First hole band in a continuum model of twisted bilayer WSe₂ at 2°, with a 5 meV bias

Take a moiré period of 9.5 nm and a mass of 0.43 mₑ, rounded so that a wave p = (h, j), in reciprocal vectors 60° apart, costs 52|p|² = 52(h² + hj + j²) meV. Summing over g = (1, 0), (−1, 1), (0, −1), and with illustrative couplings, one valley's holes see −30 Σ cos(g·r + 108°) + 2.5 in layer 1 and −30 Σ cos(g·r − 108°) − 2.5 in layer 2. Tunnelling out of layer 2 multiplies by −13 Σ exp(iq·r), over q = (−1/3, −1/3), (2/3, −1/3), (−1/3, 2/3). Bloch vector k has p = k + G + K in layer 1 and k + G − K in layer 2, with K = (1/3, 1/3). G is any reciprocal vector. With bands E₁(k) ≤ E₂(k) ≤ …, bound the first one's width W and the gap Δ = min E₂ − max E₁, and test whether the band is topological.

Bounds not marked as approximate are rounded outwards (lower ones down, upper ones up), scaled squared distances up and margins down. Percentages and bounds on W and Δ come from the printed numbers.

The potential is at least −90.6 and the tunnelling at most 39 in norm, so H ≥ 52|p|² − 129.6. Using that on the waves beyond a cutoff, in the Schur complement, gives a lower matrix to set against Ritz's. At Γ and ±K, combine each wave with its turns by 120°, which takes (1, 0) to (−1, 1), and by 240°, weighted by 1, ωᵐ and ω²ᵐ, with ω = exp(2πi/3). H conserves this rotation index m, and the waves with |p|² ≤ 1/3 give these small matrices:

k | m | layer: diagonal entry | size of coupling | lowest level ≤ | with more waves
Γ | 0 | 1: 52/3 + 2.5 − 30 cos 108° ≈ 29.10; 2: 52/3 − 2.5 − 30 cos 108° ≈ 24.10 | 26 | 0.49 | [−3.41, −3.40]
Γ | 1 | 1: 52/3 + 2.5 − 30 cos 228° ≈ 39.907; 2: 52/3 − 2.5 − 30 cos 228° ≈ 34.907 | 13 | 24.17 | [3.02, 3.03]
Γ | 2 | 1: 52/3 + 2.5 − 30 cos 348° ≈ −9.51; 2: 52/3 − 2.5 − 30 cos 348° ≈ −14.51 | 13 | −25.24 | [−33.29, −33.28]
K | 0 | 1: 52/3 + 2.5 − 30 cos 108° ≈ 29.10; 2: −2.5 | 13√3 | −14.20 | [−34.38, −34.37]
K | 1 | 1: 52/3 + 2.5 − 30 cos 348° ≈ −9.51 | – | −9.51 | [−26.68, −26.67]
K | 2 | 1: 52/3 + 2.5 − 30 cos 228° ≈ 39.91 | – | 39.91 | [9.94, 9.95]
−K | 0 | 1: 2.5; 2: 52/3 − 2.5 − 30 cos 108° ≈ 24.10 | 13√3 | −11.67 | [−30.02, −30.01]
−K | 1 | 2: 52/3 − 2.5 − 30 cos 348° ≈ −14.51 | – | −14.51 | [−31.49, −31.48]
−K | 2 | 2: 52/3 − 2.5 − 30 cos 228° ≈ 34.91 | – | 34.91 | [8.40, 8.41]

In the whole zone |k| ≤ 1/√3, and one lower matrix serves for all levels below −23 if the omitted waves lie higher:

waves | omitted waves at least | upper − lower for E₁ and E₂ at the corners
24 | 52(√(13/3) − 1/√3)² − 129.6 ≈ −12 | up to about 54
42 | 52(√(19/3) − 1/√3)² − 129.6 ≈ 66 | up to about 0.52
72 | 52(√(31/3) − 1/√3)² − 129.6 ≈ 232 | up to about 0.0062
108 | 52(√(49/3) − 1/√3)² − 129.6 ≈ 494 | up to about 2.8×10⁻⁵

The rotations and a mirror with complex conjugation leave 1/6 of the zone, a triangle with corners Γ = (0, 0), K′ = (2/3, −1/3) and K = (1/3, 1/3) (K′ is equivalent to −K). Cut it into cells, and let μ ≤ E₁ be the lower matrix's least eigenvalue. For any point c, μ − 52|k − c|² is concave in k, so its least value at the corners bounds the whole cell. With rounded entries, four triangles give E₁ ≥ −37.02:

corners | μ there | c | 52 × squared distance to c | least difference
Γ, (1/3, −1/6), (1/6, 1/6) | −33.29, −33.05, −33.73 | (0.16, 0.03) | 1.63, 1.81, 1.03 | −34.92
(1/6, 1/6), (1/3, −1/6), K | −33.73, −33.05, −34.38 | (0.33, 0.11) | 1.08, 3.94, 2.64 | −37.02
(1/3, −1/6), (1/2, 0), K | −33.05, −33.38, −34.38 | (0.33, 0.11) | 3.94, 1.16, 2.64 | −37.02
(1/3, −1/6), K′, (1/2, 0) | −33.05, −31.49, −33.38 | (0.44, −0.09) | 1.33, 2.89, 0.89 | −34.38

From above, freeze each cell's lowest state at its centre. Its energy is convex in k, so the corners prove E₁ ≤ −29.22:

corners | frozen state's energy there
Γ, (1/3, −1/6), (1/6, 1/6) | −31.81, −31.76, −32.14
(1/6, 1/6), (1/3, −1/6), K | −33.33, −29.47, −31.31
(1/3, −1/6), (1/2, 0), K | −29.22, −32.94, −31.55
(1/3, −1/6), K′, (1/2, 0) | −31.54, −29.86, −31.69

E₂ is bounded from below like E₁, after adding to the lower matrix a large multiple of the projector on the centre's lowest state, which has rank one. Conversely, E₁ ≤ −34.37719 at K, E₁ ≥ −31.48438 at −K and E₂ ≤ −30.01832 at −K, so Δ ≤ 1.46606 and W ≥ 2.89281. The slack is the distance to that, as a share of it. Now bisect the worst cell repeatedly, each half keeping its parent's bound if that is better. Here the corner values and distances aren't rounded.

triangles, at most | min E₁ ≥ | max E₁ ≤ | min E₂ ≥ | W ≤ | slack | time
4 | −37.00 | −29.22 | −30.53 | 7.78 | 169% | 0.2 s
16 | −34.50 | −31.43 | −30.03 | 3.07 | 6.1% | 1.2 s
64 | −34.37720 | −31.48435 | −30.02017 | 2.89285 | 0.0014% | 3.1 s

So 2.89281 ≤ W ≤ 2.89285 and 1.46418 ≤ Δ ≤ 1.46606 meV. The band is isolated, with Δ/W ≥ 0.50, and has m = 2, 0 and 1 at Γ, K and −K. Up to sign, their sum is the Chern number modulo 3, so that is a multiple of 3, perhaps zero.

As the phase varies from its 108°, these are the lowest state's m and the least margin by which it lies below the next:

phase | Γ | K | −K
10° | 0, by 54 | 0, by 59 | 0, by 58
40° | 0, by 40 | 0, by 48 | 0, by 45
70° | 0, by 8.4 | 0, by 21 | 0, by 15
100° | 2, by 9.2 | 0, by 8.4 | 1, by 0.53
130° | 2, by 9.2 | 0, by 7.2 | 1, by 2.0
160° | 2, by 12 | 0, by 9.6 | 0, by 0.88

So bands 1 and 2 touch at Γ and −K between 70 and 100°, and at −K between 130 and 160°.